A sum of squares for free fermions on a graph of seven sites and eleven bonds

The c are fermion operators, and n = c†c. There are N particles. Enclose the lowest eigenvalue E₀ of
  (a) H = n₄ + 3n₆ + 3n₇ − (c†₁c₂ + c†₁c₃ + c†₁c₄ + c†₂c₄ + c†₂c₅ + c†₃c₄ + c†₃c₆ + c†₃c₇ + c†₄c₅ + c†₅c₆ + c†₅c₇ + h.c.); N = 2
  (b) H = −2n₆ − 2n₇ − (3c†₁c₂ + 3c†₁c₃ + c†₁c₄ + c†₂c₄ + 3c†₂c₅ + c†₃c₄ + c†₃c₆ + c†₃c₇ + c†₄c₅ + c†₅c₆ + c†₅c₇ + h.c.); N = 4

Bounds are rounded outwards (lower ones down, upper ones up). Unless stated otherwise, percentages come from the rounded numbers as printed.

(a) The aim is to write the energy as a constant plus squares A†A, whose means cannot be negative. H is unchanged by complex conjugation and the site permutations (6 7) and (1 2)(3 5). Average the ground state over the group that these generate, and write ≃ between operators that then have equal means. Then H ≃ n₄ + 6n₆ − 2c†₁c₂ − 4c†₁c₃ − 4c†₁c₄ − 4c†₃c₄ − 8c†₃c₆. Take
  A₁ = c₂ − 2c₃ − 3c₅ + 8c₇
    A₁†A₁ = n₂ + 4n₃ + 9n₅ + 64n₇ − (2c†₂c₃ + 3c†₂c₅ − 8c†₂c₇ − 6c†₃c₅ + 16c†₃c₇ + 24c†₅c₇ + h.c.) ≃ n₁ + 13n₃ + 64n₆ − 6c†₁c₃ − 4c†₁c₅ + 16c†₁c₆ + 12c†₃c₅ − 80c†₃c₆
  A₂ = 5c₁ − 2c₂ − c₃ − 6c₄ + 4c₅ − c₆
    A₂†A₂ = 25n₁ + 4n₂ + n₃ + 36n₄ + 16n₅ + n₆ − (10c†₁c₂ + 5c†₁c₃ + 30c†₁c₄ − 20c†₁c₅ + 5c†₁c₆ − 2c†₂c₃ − 12c†₂c₄ + 8c†₂c₅ − 2c†₂c₆ − 6c†₃c₄ + 4c†₃c₅ − c†₃c₆ + 24c†₄c₅ − 6c†₄c₆ + 4c†₅c₆ + h.c.) ≃ 29n₁ + 17n₃ + 36n₄ + n₆ − 20c†₁c₂ − 26c†₁c₃ − 36c†₁c₄ + 44c†₁c₅ − 6c†₁c₆ − 36c†₃c₄ − 8c†₃c₅ − 6c†₃c₆ + 12c†₄c₆
  A₃ = 6c†₁ + 5c†₂ + 9c†₃ + 6c†₄ + 2c†₅ + 2c†₆ + c†₇
    A₃†A₃ = 187 − 36n₁ − 25n₂ − 81n₃ − 36n₄ − 4n₅ − 4n₆ − n₇ − (30c†₁c₂ + 54c†₁c₃ + 36c†₁c₄ + 12c†₁c₅ + 12c†₁c₆ + 6c†₁c₇ + 45c†₂c₃ + 30c†₂c₄ + 10c†₂c₅ + 10c†₂c₆ + 5c†₂c₇ + 54c†₃c₄ + 18c†₃c₅ + 18c†₃c₆ + 9c†₃c₇ + 12c†₄c₅ + 12c†₄c₆ + 6c†₄c₇ + 4c†₅c₆ + 2c†₅c₇ + 2c†₆c₇ + h.c.) ≃ 187 − 61n₁ − 85n₃ − 36n₄ − 5n₆ − 60c†₁c₂ − 128c†₁c₃ − 132c†₁c₄ − 114c†₁c₅ − 66c†₁c₆ − 132c†₃c₄ − 36c†₃c₅ − 66c†₃c₆ − 36c†₄c₆ − 4c†₆c₇
  (Σn − 2) ≃ −2 + 2n₁ + 2n₃ + n₄ + 2n₆, whose mean is 0
Let W = 5A₁†A₁ + 3A₂†A₂ + A₃†A₃ − 15(Σn − 2), and compare it with the energy term by term:
operator | coefficient in W | in 60H
c†₁c₂ | 3·(−20) − 60 = −120 | −120
c†₁c₃ | 5·(−6) + 3·(−26) − 128 = −236 | −240
c†₁c₄ | 3·(−36) − 132 = −240 | −240
c†₃c₄ | 3·(−36) − 132 = −240 | −240
c†₃c₆ | 5·(−80) + 3·(−6) − 66 = −484 | −480
n₄ | 3·36 − 36 − 15 = 57 | 60
n₆ | 5·64 + 3 − 5 − 15·2 = 288 | 360
n₁ | 5 + 3·29 − 61 − 15·2 = 1 | 0
c†₁c₅ | 5·(−4) + 3·44 − 114 = −2 | 0
c†₁c₆ | 5·16 + 3·(−6) − 66 = −4 | 0
n₃ | 5·13 + 3·17 − 85 − 15·2 = 1 | 0
c†₃c₅ | 5·12 + 3·(−8) − 36 = 0 | 0
c†₄c₆ | 3·12 − 36 = 0 | 0
c†₆c₇ | −4 | 0
1 | 187 − 15·(−2) = 217 | 0
So 60H ≃ W − 217 − n₁ − n₃ + 3n₄ + 72n₆ − 4c†₁c₃ + 2c†₁c₅ + 4c†₁c₆ + 4c†₃c₆ + 4c†₆c₇. As ⟨W⟩ ≥ 0 and products of n's have means in [0, 1] and the other terms in [−½, ½], E₀ ≥ (−217 − 1 − 1 − 2 − 1 − 2 − 2 − 2)/60 = −19/5 = −3.8.

For an upper bound, fill the orthogonal orbitals (2, 4, 2, 3, 4, 1, 1) and (1, 0, 1, 0, −1, 0, 0). Then γᵢⱼ = ⟨c†ᵢcⱼ⟩ is the sum of vᵢvⱼ/|v|² over the orbitals v, so γ₁₁ = γ₃₃ = γ₁₃ = 7/17, γ₂₂ = γ₂₅ = 16/51, γ₄₄ = 3/17, γ₅₅ = 11/17, γ₆₆ = γ₇₇ = 1/51, γ₁₂ = 8/51, γ₁₄ = γ₃₄ = 2/17, γ₂₄ = γ₄₅ = 4/17, γ₃₆ = γ₃₇ = 2/51, γ₅₆ = γ₅₇ = 4/51. This gives −2·(8/51) − 2·(7/17) − 4·(2/17) − 4·(4/17) − 2·(16/51) − 4·(2/51) − 4·(4/51) = −62/17 from the hopping and 3/17 + 6·(1/51) = 5/17 from the site terms. So ⟨H⟩ = −57/17 ≤ −3.3529.

Hence −3.8 ≤ E₀ ≤ −3.3529, a gap of 12% of the energy that the trial state gains by hopping (3.647). Numerically (uncertified) E₀ ≈ −3.4976, so the lower bound has 68% of the slack. Of the unrounded lower bound's slack in the ground state, in shares rounded to add up, the squares in turn hold 8%, 3%, 28%, and the leftover terms 61%.

(b) Average as before. Then H ≃ −4n₆ − 6c†₁c₂ − 12c†₁c₃ − 4c†₁c₄ − 4c†₃c₄ − 8c†₃c₆. Take
  A₁ = 3c₁ − 6c₂ − c₄ + 6c₅ − 2c₆ − c₇
    A₁†A₁ = 9n₁ + 36n₂ + n₄ + 36n₅ + 4n₆ + n₇ − (18c†₁c₂ + 3c†₁c₄ − 18c†₁c₅ + 6c†₁c₆ + 3c†₁c₇ − 6c†₂c₄ + 36c†₂c₅ − 12c†₂c₆ − 6c†₂c₇ + 6c†₄c₅ − 2c†₄c₆ − c†₄c₇ + 12c†₅c₆ + 6c†₅c₇ − 2c†₆c₇ + h.c.) ≃ 45n₁ + 36n₃ + n₄ + 5n₆ − 36c†₁c₂ − 72c†₁c₃ + 6c†₁c₄ + 36c†₁c₅ + 18c†₁c₆ − 12c†₃c₄ − 36c†₃c₆ + 6c†₄c₆ + 4c†₆c₇
  A₂ = 6c†₁ + 3c†₂ + 6c†₃ + 3c†₄ + c†₆
    A₂†A₂ = 91 − 36n₁ − 9n₂ − 36n₃ − 9n₄ − n₆ − (18c†₁c₂ + 36c†₁c₃ + 18c†₁c₄ + 6c†₁c₆ + 18c†₂c₃ + 9c†₂c₄ + 3c†₂c₆ + 18c†₃c₄ + 6c†₃c₆ + 3c†₄c₆ + h.c.) ≃ 91 − 45n₁ − 36n₃ − 9n₄ − n₆ − 36c†₁c₂ − 72c†₁c₃ − 54c†₁c₄ − 36c†₁c₅ − 18c†₁c₆ − 36c†₃c₄ − 12c†₃c₆ − 6c†₄c₆
  A₃ = 2c†₃ + 2c†₅ + 9c†₇
    A₃†A₃ = 89 − 4n₃ − 4n₅ − 81n₇ − (4c†₃c₅ + 18c†₃c₇ + 18c†₅c₇ + h.c.) ≃ 89 − 8n₃ − 81n₆ − 8c†₃c₅ − 72c†₃c₆
  (Σn − 4) ≃ −4 + 2n₁ + 2n₃ + n₄ + 2n₆, whose mean is 0
Let W = 3A₁†A₁ + 3A₂†A₂ + 2A₃†A₃ + 8(Σn − 4):
operator | in W | in 36H
c†₁c₂ | 3·(−36) + 3·(−36) = −216 | −216
c†₁c₃ | 3·(−72) + 3·(−72) = −432 | −432
c†₁c₄ | 3·6 + 3·(−54) = −144 | −144
c†₃c₄ | 3·(−12) + 3·(−36) = −144 | −144
c†₃c₆ | 3·(−36) + 3·(−12) + 2·(−72) = −288 | −288
n₆ | 3·5 + 3·(−1) + 2·(−81) + 8·2 = −134 | −144
n₁ | 3·45 + 3·(−45) + 8·2 = 16 | 0
c†₁c₅ | 3·36 + 3·(−36) = 0 | 0
c†₁c₆ | 3·18 + 3·(−18) = 0 | 0
n₄ | 3 + 3·(−9) + 8 = −16 | 0
c†₄c₆ | 3·6 + 3·(−6) = 0 | 0
n₃ | 3·36 + 3·(−36) + 2·(−8) + 8·2 = 0 | 0
c†₆c₇ | 3·4 = 12 | 0
c†₃c₅ | 2·(−8) = −16 | 0
1 | 3·91 + 2·89 + 8·(−4) = 419 | 0
So 36H ≃ W − 419 − 16n₁ + 16n₄ − 10n₆ + 16c†₃c₅ − 12c†₆c₇. Thus E₀ ≥ (−419 − 16 − 10 − 8 − 6)/36 = −51/4 = −12.75.

For an upper bound, take the product (unnormalized; a ket lists its sites' occupations, and its own creation operators stand in the order of those sites):
  6|110001⟩ − 2|101010⟩ − 3|101001⟩ + 2|100101⟩ + 7|100011⟩ − 2|011010⟩ − 7|011001⟩ − 2|010101⟩ + 3|010011⟩ + 3|001101⟩ + 6|001011⟩ + 3|000111⟩ on sites 1, 2, 3, 4, 5 and 6, with ⟨c†₁c₂⟩ = ⟨c†₁c₄⟩ = ⟨c†₂c₄⟩ = 7/37, ⟨c†₁c₃⟩ = ⟨c†₂c₅⟩ = 15/37, ⟨c†₃c₄⟩ = ⟨c†₄c₅⟩ = 13/111, ⟨c†₃c₆⟩ = ⟨c†₅c₆⟩ = 10/111, ⟨n₆⟩ = 107/111
  |1⟩ on site 7
The blocks are created one after another. Between two of them, hopping has mean 0, and densities are independent. This gives −10·(7/37) − 12·(15/37) − 4·(13/111) − 4·(10/111) = −842/111 from the hopping and −2·(107/111) − 2 = −436/111 from the site terms. So ⟨H⟩ = −426/37 ≤ −11.5135.

Hence −12.75 ≤ E₀ ≤ −11.5135, a gap of 16% of the energy that the trial state gains by hopping (7.586). Numerically E₀ ≈ −12.0505, so the lower bound has 57% of the slack. The squares hold 8%, 4%, under 1%, and the leftover terms 88%.